The ground-state spin of spins 1/2 on a closed ladder of 8 rungs with crossed diagonals

All 16 sites have spin s = 1/2. H = Σ J Sᵢ·Sⱼ over 40 bonds:
J = 2 on the path 1–2–…–16, 1–8, 1–10, 1–16, 2–9, 2–11, 3–10, 3–12, 4–11, 4–13, 5–12, 5–14, 6–13, 6–15, 7–14, 7–16, 8–15, 9–16
J = 1 on 1–9, 2–10, 3–11, 4–12, 5–13, 6–14, 7–15, 8–16
Without diagonalizing, which total spin from 0 to 8 has the least energy E(S)? M is the total Sᶻ.

Bounds are rounded outwards (lower ones down, upper ones up). Differences and the percentage come from the printed bounds.

Lieb–Mattis fails on the loop 1–2–9–1, with its 3 antiferromagnetic bonds. A best collinear state turns 2, 4, 6, 8, 10, 12, 14, 16 down and frustrates 1–9, 2–10, 3–11, 4–12, 5–13, 6–14, 7–15, 8–16, for an energy −18 + 2×2 = −14 and |M| = 0.

S(A) sums the spins on the sites A, and a ⊗ b → c gives the sizes of two spins and of their sum. In a coupled state Sᵢ acts as gᵢS(A) (projection theorem), with g = 1 at first. Joining A to B adds the energy K times the product S(A)·S(B), where K = Σ J gᵢgⱼ over the bonds between them:
  Align S(1,3,9,11) to 2: g = 1/4, inner bonds 2×1×0.25 = 0.5.
  Align S(2,10) to 1: g = 1/2, inner bonds 1×0.25 = 0.25.
  Align S(4,12) to 1: g = 1/2, inner bonds 1×0.25 = 0.25.
  Align S(5,13) to 1: g = 1/2, inner bonds 1×0.25 = 0.25.
  Align S(6,8,14,16) to 2: g = 1/4, inner bonds 2×1×0.25 = 0.5.
  Align S(7,15) to 1: g = 1/2, inner bonds 1×0.25 = 0.25.
  S(6,8,14,16) with S(7,15), 2 ⊗ 1 → 1: product (2 − 6 − 2)/2 = −3, K = 8×2×(1/4)×(1/2) = 2, energy −6; g scales by (6 − 3)/2 = 3/2 and −1/2.
  S(1,3,9,11) with S(2,10), 2 ⊗ 1 → 1: product (2 − 6 − 2)/2 = −3, K = 8×2×(1/4)×(1/2) = 2, energy −6; g scales by (6 − 3)/2 = 3/2 and −1/2.
  S(4,12) with S(6,7,8,14,15,16), 1 ⊗ 1 → 2: product (6 − 2 − 2)/2 = 1, K = 0, energy 0; g scales by 1/2 and 1/2.
  S(1,2,3,9,10,11) with S(5,13), 1 ⊗ 1 → 2: product (6 − 2 − 2)/2 = 1, K = 0, energy 0; g scales by 1/2 and 1/2.
  S(1,2,3,5,9,10,11,13) with S(4,6,7,8,12,14,15,16), 2 ⊗ 2 → 0: product (0 − 6 − 6)/2 = −6, K = 4×2×(3/16)×(3/16) + 8×2×(3/16)×(1/4) + 4×2×(1/4)×(1/4) = 49/32, energy −9.1875.
So min E ≤ 2×0.5 + 4×0.25 − 2×6 − 9.1875 = −19.1875, with S = 0. A matrix-product state certifies E(0) ≤ −20.673. Any sector with a lower bound above that is out.

Split H − 4.75M into solvable pieces and their symmetry images, whose minima add up to a lower bound. M′ is a piece's own M:
  0.25 S(1,2,9,10)² − 0.5M′ is least at spin 0: 0.25×0 − 0.5×0 = 0 [8 images]
  0.25 S(1,9)·S(2,8,10) − 0.375M′ is least at 1 ⊗ 3/2 → 1/2: 0.25×(−2.5) − 0.375×(1/2) = −0.8125 [32 images]
Bonds in several pieces get their full J: 0.5 + 6×0.25 = 2 on 1–2; 2×0.5 = 1 on 1–9 (and bonds equivalent by symmetry). The pieces' fields total 2×0.5 + 10×0.375 = 4.75 on every site. Subtract the squares' s(s+1) terms, 6. The sum is −32×0.8125 − 6 = −32, so at M = S, E(S) ≥ −32 + 4.75S. That reaches −20.673 at S ≈ 2.38, and excludes S ≥ 3.

A moment bound minimizes ⟨H⟩ requiring only ⟨O†O⟩ ≥ 0 for spin polynomials O of a given degree (at degree 3, scalars and vectors on connected sites), and that S² acts as S(S+1) in the moments used. Optimality adds two facts about a sector's lowest state: ⟨[H, Sᵢ·Sⱼ×Sₖ]⟩ = 0, and ⟨[O, [H, O]]⟩ ≥ 0 for O = Σ c Sᵢ·Sⱼ. Certified bounds on E(S) (costs are for S = 0), with a dash where one wasn't run:
S | multiplets | degree 1 (5 moments, <0.1 s) ≥ | degree 2 (59, 0.1 s) ≥ | + optimality (59, 0.2 s) ≥ | + degree 3 (146, 0.8 s) ≥ | trial ≤
0 | 1430 | −42.001 | −20.859 | −20.780 | −20.714 | −20.673
1 | 3432 | −41.001 | −19.786 | −19.729 | −19.626 | −19.486
2 | 3640 | −39.001 | −17.584 | – | – | –
The spins not listed are already excluded.

Degree 1 removes none; degree 2 removes S = 1 and 2. E(0) is enclosed to 0.041 (0.20% of 20.673). So the ground state has S = 0, as the collinear state suggests. The lowest level of another spin lies between −19.626 + 20.673 = 1.047 and −19.486 + 20.714 = 1.228 higher.

Uncertified, symmetrized ⟨Sᵢ·Sⱼ⟩ at S = 0 in the last relaxation (trial state in brackets), for one bond of each symmetry class: −0.35 (−0.35) on 1–2, 0.25 (0.25) on 1–9.